Testing the textbook uncertainty estimate for a Coulomb potential with a 1/r³ core in two dimensions

(a) A particle in two dimensions has H = −∇² + V with V = 2/r³ − 20/r (ħ²/2m = 1). E₀ is its lowest energy. The kinetic energy here is at least 1/⟨r²⟩. Let C be the minimum over s > 0 of F = 1/s² + V(s). Prove or refute the claim E₀ ≥ C.
(b) E₀ is its lowest energy with angular momentum ℓ = 2. The kinetic energy here is at least 9/⟨r²⟩. Let C be the minimum over s > 0 of F = 9/s² + V(s). The rest is as in (a).
(c) E₀ is its lowest energy with angular momentum ℓ = 3. The kinetic energy here is at least 16/⟨r²⟩. Let C be the minimum over s > 0 of F = 16/s² + V(s). The rest is as in (a).

Bounds, including those on C, are rounded outwards (lower ones down, upper ones up). Gaps and percentages come from the rounded numbers as printed.

(a) The ground state has no node, so work among radial states. Here ∇²ψ = ψ″ + ψ′/r, with weight r.

Jensen's inequality would settle it if V were convex in r², but −20/r is concave in it. Here F = −20/s + 1/s² + 2/s³, and
  s³(F + 575/27) = 575s³/27 − 20s² + s + 2 = (s − 3/5)²(575s/27 + 50/9) ≥ 0
while F(3/5) = −100/3 + 25/9 + 250/27 = −575/27 < −21.29. So C is exactly that.

For real W(r), integrating ‖ψ′ + Wψ‖² by parts gives H = A†A + U, with A = d/dr + W and U = V + div W − W², where div W = W′ + W/r (it is enough to treat ψ that vanish near r = 0). As A†A ≥ 0, E₀ ≥ inf U, and a number lies under U if the difference can be written with no negative term. With W = b + a/r, U = −b² + (−2ab + b − 20)/r − a²/r² + 2/r³, and inf U is largest near a = −2.55 and b = 4.15. For W = 4 − 5/(2r),
  div W = 4/r and W² = 16 − 20/r + 25/(4r²)
  U = −16 + 4/r − 25/(4r²) + 2/r³
  r³(U + 53/3) = 5r³/3 + 4r² − 25r/4 + 2 = (r − 1/2)²(5r/3 + 8/3) + 3(r − 2/3)² ≥ 0
so E₀ ≥ −53/3 > −17.67. That exceeds C, so the claim is true here.

Upper bound. The mean energy of any trial state is at least E₀. Take ψ = φ = r^(7/2) e^(−5r), so that ψ′/φ = 7/(2r) − 5. Averaging over the normalized φ², ⟨rⁿ⁺¹⟩/⟨rⁿ⟩ = (n + 9)/10, so ⟨1/r³⟩ = 125/42, ⟨1/r²⟩ = 25/14 and ⟨1/r⟩ = 5/4. Then
  kinetic = ⟨25 − 35/r + 49/(4r²)⟩ = 25 − 175/4 + 175/8 = 25/8
  potential = ⟨−20/r + 2/r³⟩ = −25 + 125/21 = −400/21
and E₀ ≤ 25/8 − 400/21 = −2675/168 < −15.92.

So −17.67 ≤ E₀ ≤ −15.92, a gap of 21% of the zero-point energy (8.38). Numerically (uncertified) E₀ ≈ −15.967. On the same scale the lower bound misses it by 20%, and the upper by 0.56%. C ≈ −21.296 lies below the numerical E₀ by 64% of that scale.

(b) Writing ψ = r²e^(2iθ)f(r) makes f a radial function in 6 dimensions, with ∇²f = f″ + 5f′/r and weight r⁵.

Jensen's inequality would settle it if V were convex in r², but −20/r is concave in it. Here F = −20/s + 9/s² + 2/s³, and
  s³(F + 28/3) = 28s³/3 − 20s² + 9s + 2 = (28/3)s(s − 9/8)² + (s − 45/32)² + 23/1024 ≥ 0
while F(5/4) = −16 + 144/25 + 128/125 = −1152/125 < −9.21. So C is at most that, and at least −28/3 > −9.34.

Take f = φ = r² e^(−4r), so that f′/φ = 2/r − 4. Averaging over the normalized φ², ⟨rⁿ⁺¹⟩/⟨rⁿ⟩ = (n + 10)/8, so ⟨1/r³⟩ = 64/63, ⟨1/r²⟩ = 8/9 and ⟨1/r⟩ = 8/9. Then
  kinetic = ⟨16 − 16/r + 4/r²⟩ = 16 − 128/9 + 32/9 = 16/3
  potential = ⟨−20/r + 2/r³⟩ = −160/9 + 128/63 = −992/63
and E₀ ≤ 16/3 − 992/63 = −656/63 < −10.41. That is less than C, so the claim is false.

A valid lower bound. For real W(r), integrating ‖f′ + Wf‖² by parts gives H = A†A + U, with A = d/dr + W and U = V + div W − W², where div W = W′ + 5W/r (it is enough to treat f that vanish near r = 0). With W = b + a/r, U = −b² + (−2ab + 5b − 20)/r + (4a − a²)/r² + 2/r³, and inf U is largest near a = −0.919 and b = 3.30. For W = 13/4 − 7/(8r),
  div W = 65/(4r) − 7/(2r²) and W² = 169/16 − 91/(16r) + 49/(64r²)
  U = −169/16 + 31/(16r) − 273/(64r²) + 2/r³
  r³(U + 547/50) = 151r³/400 + 31r²/16 − 273r/64 + 2 = (r − 5/6)²(151r/400 + 211/240) + (27/16)(r − 49/54)² ≥ 0
so E₀ ≥ −547/50 = −10.94.

So −10.94 ≤ E₀ ≤ −10.41, a gap of 5.1% of the binding energy. Numerically (uncertified) E₀ ≈ −10.473. On the same scale the lower bound misses it by 4.5%, and the upper by 0.60%. C ≈ −9.272 lies above the numerical E₀ by 11% of that scale.

(c) Writing ψ = r³e^(3iθ)f(r) makes f a radial function in 8 dimensions, with ∇²f = f″ + 7f′/r and weight r⁷.

Jensen's inequality would settle it if V were convex in r², but −20/r is concave in it. Here F = −20/s + 16/s² + 2/s³, and
  s³(F + 288/49) = 288s³/49 − 20s² + 16s + 2 = (s − 7/4)²(288s/49 + 4/7) + 1/4 ≥ 0
while F(5/3) = −12 + 144/25 + 54/125 = −726/125 = −5.808. So C is at most that, and at least −288/49 > −5.878.

Take f = φ = r e^(−3r), so that f′/φ = 1/r − 3. Averaging over the normalized φ², ⟨rⁿ⁺¹⟩/⟨rⁿ⟩ = (n + 10)/6, so ⟨1/r³⟩ = 3/7, ⟨1/r²⟩ = 1/2 and ⟨1/r⟩ = 2/3. Then
  kinetic = ⟨9 − 6/r + 1/r²⟩ = 9 − 4 + 1/2 = 11/2
  potential = ⟨−20/r + 2/r³⟩ = −40/3 + 6/7 = −262/21
and E₀ ≤ 11/2 − 262/21 = −293/42 < −6.976. That is less than C, so the claim is false.

A valid lower bound. For real W(r), integrating ‖f′ + Wf‖² by parts gives H = A†A + U, with A = d/dr + W and U = V + div W − W², where div W = W′ + 7W/r (it is enough to treat f that vanish near r = 0). With W = b + a/r, U = −b² + (−2ab + 7b − 20)/r + (6a − a²)/r² + 2/r³, and inf U is largest near a = −0.474 and b = 2.66. For W = 8/3 − 1/(2r),
  div W = 56/(3r) − 3/r² and W² = 64/9 − 8/(3r) + 1/(4r²)
  U = −64/9 + 4/(3r) − 13/(4r²) + 2/r³
  r³(U + 64/9) = 4r²/3 − 13r/4 + 2 = (4/3)(r − 39/32)² + 5/256 ≥ 0
so E₀ ≥ −64/9 > −7.112.

So −7.112 ≤ E₀ ≤ −6.976, a gap of 1.9% of the binding energy. Numerically (uncertified) E₀ ≈ −6.9810. On the same scale the lower bound misses it by 1.9%, and the upper by 0.072%. C ≈ −5.8317 lies above the numerical E₀ by 16% of that scale.